Density-matrix bounds for cyclic C₃⁻ as the C1–C3 bond stretches, (9e, 8o)

The model geometry is C2v, with these bond lengths in Å: C1–C2, C2–C3 1.36; C1–C3 1.52. From there C1–C3 is set to r = 1.4, 1.52, 1.7, 1.8, 2, 2.2 and 2.4 Å, with the other exactly given coordinates fixed. At each point H is the Coulomb Hamiltonian of 9 electrons in the 8 natural orbitals of a ²A₁ CASSCF/cc-pVDZ solution, with 5 inner orbitals (3 a₁, 2 b₂) kept full. The orbitals are instead those of ²A₂ at 2.2 and 2.4 Å. This finite model is defined by its integrals in double precision, and its lower bounds say nothing about the continuum.

Orbitals at 1.52 Å (C2v labels; main atomic weights):
1 (a₁): σ(C1–C3); C1/C3 2s 75%, C1/C3 2p 22%
2 (b₂): mixed; C1/C3 2s 63%, C1/C3 2p 33%
3 (a₁): mixed; C1/C3 2p 44%, C2 2p 28%
4 (b₁): π(C–C); C1/C3 2p 60%, C2 2p 39%
5 (a₁): σ(C1–C3); C1/C3 2p 52%, C2 2p 34%
6 (b₁): π*(C1–C2, C2–C3); C2 2p 60%, C1/C3 2p 38%
7 (a₂): π*(C1–C3); C1/C3 2p 100%
8 (b₂): σ*(C1–C3); C1/C3 2p 83%, C1/C3 2s 11%

E(r) is H's lowest doublet eigenvalue, in millihartree (mEh) from −113.382 hartree. The correlation energy will mean its depth below Φ, the high-spin determinant of these orbitals with most weight in that state. How do the lower bounds hold up along this path, and what do they prove about its shape?

Energy bounds are rounded outwards (lower ones down, upper ones up). The gaps and percentages that follow come from the printed numbers.

⟨H⟩ is linear in the one- and two-electron density matrices (the moments), so its minimum under conditions that every state obeys is a lower bound, here certified in interval arithmetic. The minimizing moments are called the optimum. With annihilators a, occupations n = a†a and their total N, ⟨B†B⟩ ≥ 0 for any linear combination B of monomials aa (D), a†a† (Q) or a†a (G). For aaa (T1) or a†aa (T2), the three-electron terms cancel in ⟨B†B + BB†⟩ ≥ 0. With S_z = S = 1/2, the sum rules are ⟨X(N↑ − 5)⟩ = ⟨X(N↓ − 4)⟩ = ⟨XS₊⟩ = 0 for X = 1 or a†a.

Full CI gives the trial state Ψ, which is numerically exact, so the gaps below are the lower bounds' own slack.
r | state | natural occupations | weight of Φ | correlation energy | E ≤
1.4 Å | ²A₁ | 1.99 1.97 1.96 1.93 1.02 0.05 0.05 0.02 | 0.92 | 80.9 | −70.280
1.52 Å | ²A₁ | 1.99 1.97 1.96 1.93 1.02 0.05 0.05 0.03 | 0.92 | 82.6 | −82.543
1.7 Å | ²A₁ | 1.98 1.97 1.96 1.92 1.01 0.06 0.05 0.05 | 0.91 | 87.3 | −81.267
1.8 Å | ²A₁ | 1.98 1.97 1.95 1.92 1.00 0.07 0.06 0.05 | 0.91 | 91.4 | −75.960
2 Å | ²A₁ | 1.98 1.97 1.93 1.91 0.99 0.09 0.09 0.04 | 0.88 | 102 | −60.856
2.2 Å | ²A₂ | 1.98 1.97 1.93 1.92 1.00 0.08 0.07 0.06 | 0.88 | 106 | −85.91
2.4 Å | ²A₂ | 1.97 1.96 1.93 1.92 1.00 0.08 0.08 0.06 | 0.88 | 109 | −100.02

Lower bounds, with each gap as a share of the correlation energy:
r | DQ | DQG | DQG+T1 | DQG+T1+T2
1.4 Å | −589 (641%) | −97.9 (34%) | −79.36 (11%) | −71.142 (1.1%)
1.52 Å | −662 (702%) | −110.6 (34%) | −91.83 (11%) | −83.489 (1.1%)
1.7 Å | −786 (807%) | −110.3 (33%) | −91.38 (12%) | −82.411 (1.3%)
1.8 Å | −852 (849%) | −105.3 (32%) | −86.76 (12%) | −77.251 (1.4%)
2 Å | −964 (885%) | −92.9 (31%) | −74.61 (13%) | −62.680 (1.8%)
2.2 Å | −988 (851%) | −114.7 (27%) | −98.66 (12%) | −88.07 (2.0%)
2.4 Å | −1098 (916%) | −130.3 (28%) | −113.99 (13%) | −102.51 (2.3%)
mean seconds | 0.2 | 0.4 | 0.9 | 6.7

Next is the DQG optimum, uncertified. An eigenvalue is the least value of a condition's mean square over B with coefficients of norm 1 (– if above −10⁻⁵). At 2 Å and 2.4 Å another doublet is so close that the optimum may resemble a mixture of states.
r | DQG gap | largest difference from Ψ's occupations | T1 eigenvalue | T2 eigenvalue | gap closed by T1
1.4 Å | 27.62 | 0.024 | −0.021 | −0.035 | 67%
1.52 Å | 28.057 | 0.029 | −0.022 | −0.037 | 67%
1.7 Å | 29.033 | 0.041 | −0.025 | −0.040 | 65%
1.8 Å | 29.34 | 0.056 | −0.027 | −0.041 | 63%
2 Å | 32.044 | 0.19 | −0.028 | −0.043 | 57%
2.2 Å | 28.79 | 0.048 | −0.023 | −0.041 | 56%
2.4 Å | 30.28 | 0.074 | −0.027 | −0.043 | 54%

At 1.52 Å, Ψ has the leading weights |22221000⟩ 0.920, |22112100⟩ 0.019, |22201200⟩ 0.0076 (digits are occupations of that point's natural orbitals, in order). The DQG optimum violates T1, for example on orbitals 4 [π(C–C)], 6 [π*(C1–C2, C2–C3)] and 7 [π*(C1–C3)]. Take B₁ = a₇↓a₆↓a₆↑ and B₂ = a₇↓a₄↓a₄↑ (braces are anticommutators).
rounded mean of | Ψ | DQG
{B₁†, B₁} = n₆↑n₆↓n₇↓ + (1−n₆↑)(1−n₆↓)(1−n₇↓) = 1 − n₆↑ − n₆↓ − n₇↓ + n₆↑n₆↓ + n₆↑n₇↓ + n₆↓n₇↓ | 0.938 | 0.954
{B₂†, B₂} = n₄↑n₄↓n₇↓ + (1−n₄↑)(1−n₄↓)(1−n₇↓) | 0.017 | 0.004
{B₁†, B₂} = [n₇↓ + (1−n₇↓)]a†₆↑a†₆↓a₄↓a₄↑ = a†₆↑a†₆↓a₄↓a₄↑ | −0.085 | −0.109
In the last column the cross term's size exceeds the Cauchy–Schwarz limit √(0.954×0.004) = 0.062. For B = B₁ + 6B₂, ⟨B†B + BB†⟩ = 0.954 + 36×0.004 − 12×0.109 = −0.210, against 0.530 in Ψ. Alone, this 2×2 block gives E ≥ −110.4, closing 0.7% of the gap.

That optimum also violates T2, for example on orbitals 4 [π(C–C)], 6 [π*(C1–C2, C2–C3)] and 7 [π*(C1–C3)]. Take B₁ = a†₄↑a₇↓a₆↓ and B₂ = a†₆↑a₇↓a₄↓.
rounded mean of | Ψ | DQG
{B₁†, B₁} = (1−n₄↑)n₆↓n₇↓ + n₄↑(1−n₆↓)(1−n₇↓) = n₄↑ − n₄↑n₆↓ − n₄↑n₇↓ + n₆↓n₇↓ | 0.933 | 0.953
{B₂†, B₂} = n₄↓(1−n₆↑)n₇↓ + (1−n₄↓)n₆↑(1−n₇↓) | 0.016 | 0.006
{B₁†, B₂} = −[n₇↓ + (1−n₇↓)]a†₆↑a†₆↓a₄↓a₄↑ = −a†₆↑a†₆↓a₄↓a₄↑ | 0.085 | 0.109
In the last column the cross term's size exceeds the Cauchy–Schwarz limit √(0.953×0.006) = 0.076. For B = B₁ − 7B₂, ⟨B†B + BB†⟩ = 0.953 + 49×0.006 − 14×0.109 = −0.279, against 0.527 in Ψ. Alone, this 2×2 block gains next to nothing.

At 2 Å, where the DQG gap is largest in mEh, Ψ has the leading weights |22221000⟩ 0.883, |22111110⟩ 0.018, |22210110⟩ 0.017. The DQG optimum violates T1, for example on orbitals 4 [π(C–C)], 7 [π*(C1–C3)] and 8 [π*(C1–C2, C2–C3)]. For B = a₈↑a₇↑a₄↑, {B†, B} = n₄↑n₇↑n₈↑ + (1−n₄↑)(1−n₇↑)(1−n₈↑) = 1 − n₄↑ − n₇↑ − n₈↑ + n₄↑n₇↑ + n₄↑n₈↑ + n₇↑n₈↑ has the mean 0.001 in Ψ, but −0.016 in that optimum. Alone, this inequality gives E ≥ −92.4, closing 1.6% of the gap.

That optimum also violates T2, for example on orbitals 4 [π(C–C)], 7 [π*(C1–C3)] and 8 [π*(C1–C2, C2–C3)]. Take B₁ = a†₄↓a₈↑a₇↑ and B₂ = a†₇↓a₈↑a₄↑.
rounded mean of | Ψ | DQG
{B₁†, B₁} = (1−n₄↓)n₇↑n₈↑ + n₄↓(1−n₇↑)(1−n₈↑) = n₄↓ − n₄↓n₇↑ − n₄↓n₈↑ + n₇↑n₈↑ | 0.910 | 0.777
{B₂†, B₂} = n₄↑(1−n₇↓)n₈↑ + (1−n₄↑)n₇↓(1−n₈↑) | 0.015 | 0.001
{B₁†, B₂} = −[n₈↑ + (1−n₈↑)]a†₇↑a†₇↓a₄↓a₄↑ = −a†₇↑a†₇↓a₄↓a₄↑ | 0.097 | 0.107
In the last column the cross term's size exceeds the Cauchy–Schwarz limit √(0.777×0.001) = 0.028. For B = B₁ − 5B₂, ⟨B†B + BB†⟩ = 0.777 + 25×0.001 − 10×0.107 = −0.268, against 0.315 in Ψ. Alone, this 2×2 block gives E ≥ −92.5, closing 1.2% of the gap.

At 2.4 Å, Ψ has the leading weights |22221000⟩ 0.877, |22121100⟩ 0.025, |22210110⟩ 0.012. The DQG optimum violates T1, for example on orbitals 4, 7, 8 [mixed]. For B = a₈↑a₇↑a₄↑, {B†, B} = n₄↑n₇↑n₈↑ + (1−n₄↑)(1−n₇↑)(1−n₈↑) = 1 − n₄↑ − n₇↑ − n₈↑ + n₄↑n₇↑ + n₄↑n₈↑ + n₇↑n₈↑ has the mean 0.001 in Ψ, but −0.011 in that optimum. Alone, this inequality, the better of two tried, gives E ≥ −130.1, closing 0.7% of the gap.

One point's lower bound and another's upper bound enclose E(1.52 Å) − E(2.4 Å), which the trial energies put at 17.477.
conditions | at least | at most | width over that
DQG | −110.6 − (−100.02) = −10.58 | −82.543 − (−130.3) = 47.757 | 334%
DQG+T1 | −91.83 − (−100.02) = 8.19 | −82.543 − (−113.99) = 31.447 | 133%
DQG+T1+T2 | −83.489 − (−100.02) = 16.531 | −82.543 − (−102.51) = 19.967 | 20%
DQG+T1 proves that 2.4 Å is the lowest of these points in this orbital space, whereas DQG cannot rule out 1.52 Å, 1.7 Å, 1.8 Å or 2.2 Å. That order need not hold for the real molecule.